Ground-state phase diagram of the Ising model on the simple cubic lattice

The infinite simple cubic lattice consists of the integer points (x, y, z), with metric R² = x² + y² + z². Each site has a spin σ = ±1, and H = Σ J σᵢσⱼ, counting each pair once, with couplings labelled by symmetry class.

class | R² | example | pairs per site
1 | 1 | (0,0,0) to (1,0,0) | 3
2 | 2 | (0,0,0) to (1,1,0) | 6
4 | 4 | (0,0,0) to (2,0,0) | 3

Bound the ground-state energy per site, E₀, for all real J₁, J₂ and J₄.

With spatial averages C = ⟨σᵢσⱼ⟩, the energy per site is E = 3J₁C₁ + 6J₂C₂ + 3J₄C₄. An inequality that holds in every state of a small cluster can be averaged over all the cluster's symmetry images. That makes it a linear constraint on these moments in any configuration, periodic or not. Below, a, b, c, … are the values on a cluster's sites, in order, and brackets give the classes of their pairs.

On the straight row a (0,0,0), b (1,0,0), c (2,0,0) [ab, bc in class 1; ac in 4], ⟨(a−b+c)²⟩ = 3 − 4C₁ + 2C₄ ≥ 1, as the sum is odd, so L₁ = 1 − 2C₁ + C₄ ≥ 0.
On the right triangle a (0,0,0), b (1,0,0), c (0,1,0) [ab, ac in 1; bc in 2], (b+c−a)² ≥ 1 gives L₂ = 1 − 2C₁ + C₂ ≥ 0.
On (0,0,0), (2,0,0), (1,1,0) [ac, bc in 2; ab in 4], (a+b−c)² ≥ 1 gives L₃ = 1 − 2C₂ + C₄ ≥ 0.
On (1,0,0), (0,1,0), (0,0,1) [all pairs in class 2], (a+b+c)² ≥ 1 gives L₄ = 1 + 3C₂ ≥ 0.
On the sites of L₁, (a+b+c)² ≥ 1 gives L₅ = 1 + 2C₁ + C₄ ≥ 0.
On the sites of L₂, (a+b+c)² ≥ 1 gives L₆ = 1 + 2C₁ + C₂ ≥ 0.
On the centred octahedron a (0,0,−1), b (0,−1,0), c (−1,0,0), d (0,0,0), e (1,0,0), f (0,1,0), g (0,0,1) [ad, bd, cd, de, df, dg in 1; ab, ac, ae, af, bc, be, bg, cf, cg, ef, eg, fg in 2; ag, bf, ce in 4], ⟨(a+b+c−d+e+f+g)²⟩ = 7 − 12C₁ + 24C₂ + 6C₄ ≥ 1, so L₇ = 1 − 2C₁ + 4C₂ + C₄ ≥ 0.
On the sites of L₇, ⟨(a+b+c+d+e+f+g)²⟩ = 7 + 12C₁ + 24C₂ + 6C₄ ≥ 1, so L₈ = 1 + 2C₁ + 4C₂ + C₄ ≥ 0.
On the sites of L₇, ⟨(a+b+c−3d+e+f+g)²⟩ = 15 − 36C₁ + 24C₂ + 6C₄ ≥ 1, so L₉ = 7 − 18C₁ + 12C₂ + 3C₄ ≥ 0.
On the sites of L₇, ⟨(a+b+c+3d+e+f+g)²⟩ = 15 + 36C₁ + 24C₂ + 6C₄ ≥ 1, so L₁₀ = 7 + 18C₁ + 12C₂ + 3C₄ ≥ 0.

These, with the obvious 1 − C₄ ≥ 0, enclose a polytope with 10 vertices. As E is linear, its least value at a vertex bounds E₀ from below.

vertex | k with Lₖ = 0 | C₁ | C₂ | C₄ | E
I | 1, 2, 3 | 1 | 1 | 1 | 3J₁ + 6J₂ + 3J₄
II | 2, 4, 7, 9 | 1/3 | −1/3 | 1 | J₁ − 2J₂ + 3J₄
III | 4, 6, 8, 10 | −1/3 | −1/3 | 1 | 3J₄ − J₁ − 2J₂
IV | 3, 5, 6 | −1 | 1 | 1 | 6J₂ + 3J₄ − 3J₁
V | 1, 2, 9 | 2/3 | 1/3 | 1/3 | 2J₁ + 2J₂ + J₄
VI | 1, 7, 9 | 1/3 | 0 | −1/3 | J₁ − J₄
VII | 1, 3, 5, 7, 8 | 0 | 0 | −1 | −3J₄
VIII | 4, 7, 8 | 0 | −1/3 | 1/3 | J₄ − 2J₂
IX | 5, 8, 10 | −1/3 | 0 | −1/3 | −J₁ − J₄
X | 5, 6, 10 | −2/3 | 1/3 | 1/3 | 2J₂ + J₄ − 2J₁

Periodic structures realize these:
I: σ = +1 everywhere.
II: σ = −1 only where z ≡ 0 mod 2 (2-site cell).
III: σ = −1 only where y + z ≡ 0 mod 2 (2-site cell).
IV: σ = −1 only where x + y + z ≡ 0 mod 2 (2-site cell, rock-salt order).
V: σ = −1 only where z ≡ 0, 1 mod 4 (4-site cell).
VI: σ = −1 only where y − z ≡ 0, 1 mod 4 (4-site cell).
VII: σ = −1 only where x + y − z ≡ 0, 1 mod 4 (4-site cell).
VIII: σ = −1 only where 2y + z ≡ 0, 1 mod 4 (4-site cell).
IX: σ = −1 only where x + 2y − z ≡ 0, 1 mod 4 (4-site cell).
X: σ = −1 only where 2x + 2y + z ≡ 0, 1 mod 4 (4-site cell).

As all 10 are realized, the bound is always exact. A realized vertex is a ground state wherever no adjacent vertex (in brackets) is lower, for example:
IV: J₁ ≥ 0 (I), J₁ ≥ 4J₂ (III), J₁ ≥ 2J₂ + 2J₄ (VII), J₁ ≥ 4J₂ + 2J₄ (X).
V: J₁ + 4J₂ + 2J₄ ≥ 0 (I), 2J₄ ≥ J₁ + 4J₂ (II), J₁ + 2J₂ + 2J₄ ≤ 0 (VI).
VI: 2J₄ ≥ J₂ (II), J₁ + 2J₂ + 2J₄ ≥ 0 (V), J₁ + 2J₄ ≤ 0 (VII).
VII: J₁ + 2J₂ + 2J₄ ≥ 0 (I), 2J₂ + 2J₄ ≥ J₁ (IV), J₁ + 2J₄ ≥ 0 (VI), 2J₄ ≥ J₂ (VIII), 2J₄ ≥ J₁ (IX).
VIII: J₁ + 2J₄ ≥ 0 (II), 2J₄ ≥ J₁ (III), J₂ ≥ 2J₄ (VII).
IX: 2J₄ ≥ J₂ (III), J₁ ≥ 2J₄ (VII), 2J₂ + 2J₄ ≥ J₁ (X).
X: J₁ + 2J₄ ≥ 4J₂ (III), 4J₂ + 2J₄ ≥ J₁ (IV), J₁ ≥ 2J₂ + 2J₄ (IX).

The last table starts from the box in which each moment has its own range, and admits the Lₖ by cluster size. It counts the region's vertices and those that a structure realizes. The searches whose results were kept took 0.7 s.

inequalities | vertices | realized | relative volume
none | 8 | 2 | 5.68
up to 3 sites | 8 | 5 | 1.14
up to 7 sites | 10 | 10 | 1.00